Frustration among nine commuting Pauli strings on five qubits

Each site has a spin ½ with Pauli matrices X, Y, Z, and a string is a product of these. Using the relations among its commuting terms, find the lowest eigenvalue E₀ of
  (a) H = −3Y₁Y₂ − 3Y₄X₅ + 2Z₁Z₂Z₃ + Y₁X₃Y₄ + 3Y₁X₃X₅ − Y₂X₃X₅ + Z₃X₄Z₅ + 3X₁Z₂Y₃X₅ − 2Y₂Y₃X₄Y₅
  (b) H = −2X₁Y₂ + 2Y₄Y₅ − Y₁Z₂X₃ + 2X₁Z₃Y₄ + 2X₁Z₃Y₅ − 2Y₂Z₃Y₄ − Y₂Z₃Y₅ − X₃X₄Z₅ − X₁Y₃X₄X₅
  (c) H = 2X₁Y₂ − 2Y₄X₅ − Y₁X₂Z₃ + X₁X₃X₅ + 2Y₂X₃Y₄ − Y₂X₃X₅ + 2Z₃X₄Z₅ − Z₁X₂Y₃Y₄ − Y₂Y₃Z₄Z₅
  (d) H = −Y₁Y₂ − Y₄Y₅ + Y₁Z₃Y₄ − Y₁Z₃Y₅ − Y₂Z₃Y₅ − X₃Z₄X₅ + X₁X₂Y₃Y₅ − Z₁X₂X₄Z₅ − Y₁Y₃X₄X₅

(a) Give each string the sign that H favours: g₁ = Y₁Y₂, g₂ = Y₄X₅, g₃ = −Z₁Z₂Z₃, g₄ = −Y₁X₃Y₄, g₅ = −Y₁X₃X₅, g₆ = Y₂X₃X₅, g₇ = −Z₃X₄Z₅, g₈ = −X₁Z₂Y₃X₅, g₉ = Y₂Y₃X₄Y₅. With the projectors uₖ = (1 − gₖ)/2,
  H = −19 + 6u₁ + 6u₂ + 4u₃ + 2u₄ + 6u₅ + 2u₆ + 2u₇ + 6u₈ + 4u₉.

Where a product is −1, at least one factor is −1. Among the frustrated products are
  g₃g₅g₈ = (X₁Z₂Y₃X₅)(−X₁Z₂Y₃X₅) = −1, so u₃ + u₅ + u₈ ≥ 1
  g₁g₂g₄g₆ = (Y₁Y₂Y₄X₅)(−Y₁X₃Y₄)(Y₂X₃X₅) = (−Y₂X₃X₅)(Y₂X₃X₅) = −1, so u₁ + u₂ + u₄ + u₆ ≥ 1
  g₁g₅g₇g₉ = (−Y₂X₃X₅)(−Z₃X₄Z₅)(Y₂Y₃X₄Y₅) = (−Y₂Y₃X₄Y₅)(Y₂Y₃X₄Y₅) = −1, so u₁ + u₅ + u₇ + u₉ ≥ 1
With weights 4, 2 and 2 they add up to 4u₁ + 2u₂ + 4u₃ + 2u₄ + 6u₅ + 2u₆ + 2u₇ + 4u₈ + 2u₉ ≥ 8. No coefficient exceeds H's, so E₀ ≥ −19 + 8 = −11.

The strings g₁, g₂, g₃, g₄ and g₇ are independent, so some state has g₁ = g₂ = g₃ = g₇ = 1, g₄ = −1. In it
  g₅ = g₂g₄ = −1
  g₆ = −g₁g₂g₄ = 1
  g₈ = −g₂g₃g₄ = 1
  g₉ = −g₁g₂g₄g₇ = 1
It pays for g₄ and g₅, and has energy −19 + 2 + 6 = −11. The bounds meet, so E₀ = −11.

(b) Let g₁ = X₁Y₂, g₂ = −Y₄Y₅, g₃ = Y₁Z₂X₃, g₄ = −X₁Z₃Y₄, g₅ = −X₁Z₃Y₅, g₆ = Y₂Z₃Y₄, g₇ = Y₂Z₃Y₅, g₈ = X₃X₄Z₅, g₉ = X₁Y₃X₄X₅. Then
  H = −14 + 4u₁ + 4u₂ + 2u₃ + 4u₄ + 4u₅ + 4u₆ + 2u₇ + 2u₈ + 2u₉.

Among the frustrated products are
  g₁g₄g₆ = (−Y₂Z₃Y₄)(Y₂Z₃Y₄) = −1, so u₁ + u₄ + u₆ ≥ 1
  g₁g₅g₇ = (−Y₂Z₃Y₅)(Y₂Z₃Y₅) = −1, so u₁ + u₅ + u₇ ≥ 1
  g₂g₄g₅ = (X₁Z₃Y₅)(−X₁Z₃Y₅) = −1, so u₂ + u₄ + u₅ ≥ 1
With weights 2, 2 and 2 they add up to 4u₁ + 2u₂ + 4u₄ + 4u₅ + 2u₆ + 2u₇ ≥ 6, so E₀ ≥ −14 + 6 = −8.

The strings g₁, g₂, g₃, g₄ and g₈ are independent, so some state has g₁ = g₂ = g₃ = g₈ = 1, g₄ = −1. In it
  g₅ = −g₂g₄ = 1
  g₆ = −g₁g₄ = 1
  g₇ = g₁g₂g₄ = −1
  g₉ = −g₂g₄g₈ = 1
It pays for g₄ and g₇, and has energy −14 + 4 + 2 = −8. The bounds meet, so E₀ = −8.

(c) Let g₁ = −X₁Y₂, g₂ = Y₄X₅, g₃ = Y₁X₂Z₃, g₄ = −X₁X₃X₅, g₅ = −Y₂X₃Y₄, g₆ = Y₂X₃X₅, g₇ = −Z₃X₄Z₅, g₈ = Z₁X₂Y₃Y₄, g₉ = Y₂Y₃Z₄Z₅. Then
  H = −13 + 4u₁ + 4u₂ + 2u₃ + 2u₄ + 4u₅ + 2u₆ + 4u₇ + 2u₈ + 2u₉.

Among the frustrated products are
  g₂g₅g₆ = (−Y₂X₃X₅)(Y₂X₃X₅) = −1, so u₂ + u₅ + u₆ ≥ 1
  g₅g₇g₉ = (−Y₂Y₃Z₄Z₅)(Y₂Y₃Z₄Z₅) = −1, so u₅ + u₇ + u₉ ≥ 1
  g₂g₃g₄g₈ = (Y₁X₂Z₃Y₄X₅)(−X₁X₃X₅)(Z₁X₂Y₃Y₄) = (−Z₁X₂Y₃Y₄)(Z₁X₂Y₃Y₄) = −1, so u₂ + u₃ + u₄ + u₈ ≥ 1
With weights 2, 2 and 2 they add up to 4u₂ + 2u₃ + 2u₄ + 4u₅ + 2u₆ + 2u₇ + 2u₈ + 2u₉ ≥ 6, so E₀ ≥ −13 + 6 = −7.

The strings g₁, g₂, g₃, g₄ and g₇ are independent, so some state has g₁ = g₂ = g₃ = g₄ = g₇ = 1. In it
  g₅ = −g₁g₂g₄ = −1
  g₆ = g₁g₄ = 1
  g₈ = −g₂g₃g₄ = −1
  g₉ = g₁g₂g₄g₇ = 1
It pays for g₅ and g₈, and has energy −13 + 4 + 2 = −7. The bounds meet, so E₀ = −7.

(d) Let g₁ = Y₁Y₂, g₂ = Y₄Y₅, g₃ = −Y₁Z₃Y₄, g₄ = Y₁Z₃Y₅, g₅ = Y₂Z₃Y₅, g₆ = X₃Z₄X₅, g₇ = −X₁X₂Y₃Y₅, g₈ = Z₁X₂X₄Z₅, g₉ = Y₁Y₃X₄X₅. Then
  H = −9 + 2u₁ + 2u₂ + 2u₃ + 2u₄ + 2u₅ + 2u₆ + 2u₇ + 2u₈ + 2u₉.

Among the frustrated products are
  g₂g₃g₄ = (−Y₁Z₃Y₅)(Y₁Z₃Y₅) = −1, so u₂ + u₃ + u₄ ≥ 1
  g₇g₈g₉ = (−Y₁Y₃X₄X₅)(Y₁Y₃X₄X₅) = −1, so u₇ + u₈ + u₉ ≥ 1
With weights 2 and 2 they add up to 2u₂ + 2u₃ + 2u₄ + 2u₇ + 2u₈ + 2u₉ ≥ 4, so E₀ ≥ −9 + 4 = −5.

The strings g₁, g₂, g₃, g₆ and g₇ are independent, so some state has g₁ = g₂ = g₆ = g₇ = 1, g₃ = −1. In it
  g₄ = −g₂g₃ = 1
  g₅ = −g₁g₂g₃ = 1
  g₈ = −g₃g₆g₇ = 1
  g₉ = g₃g₆ = −1
It pays for g₃ and g₉, and has energy −9 + 2 + 2 = −5. The bounds meet, so E₀ = −5.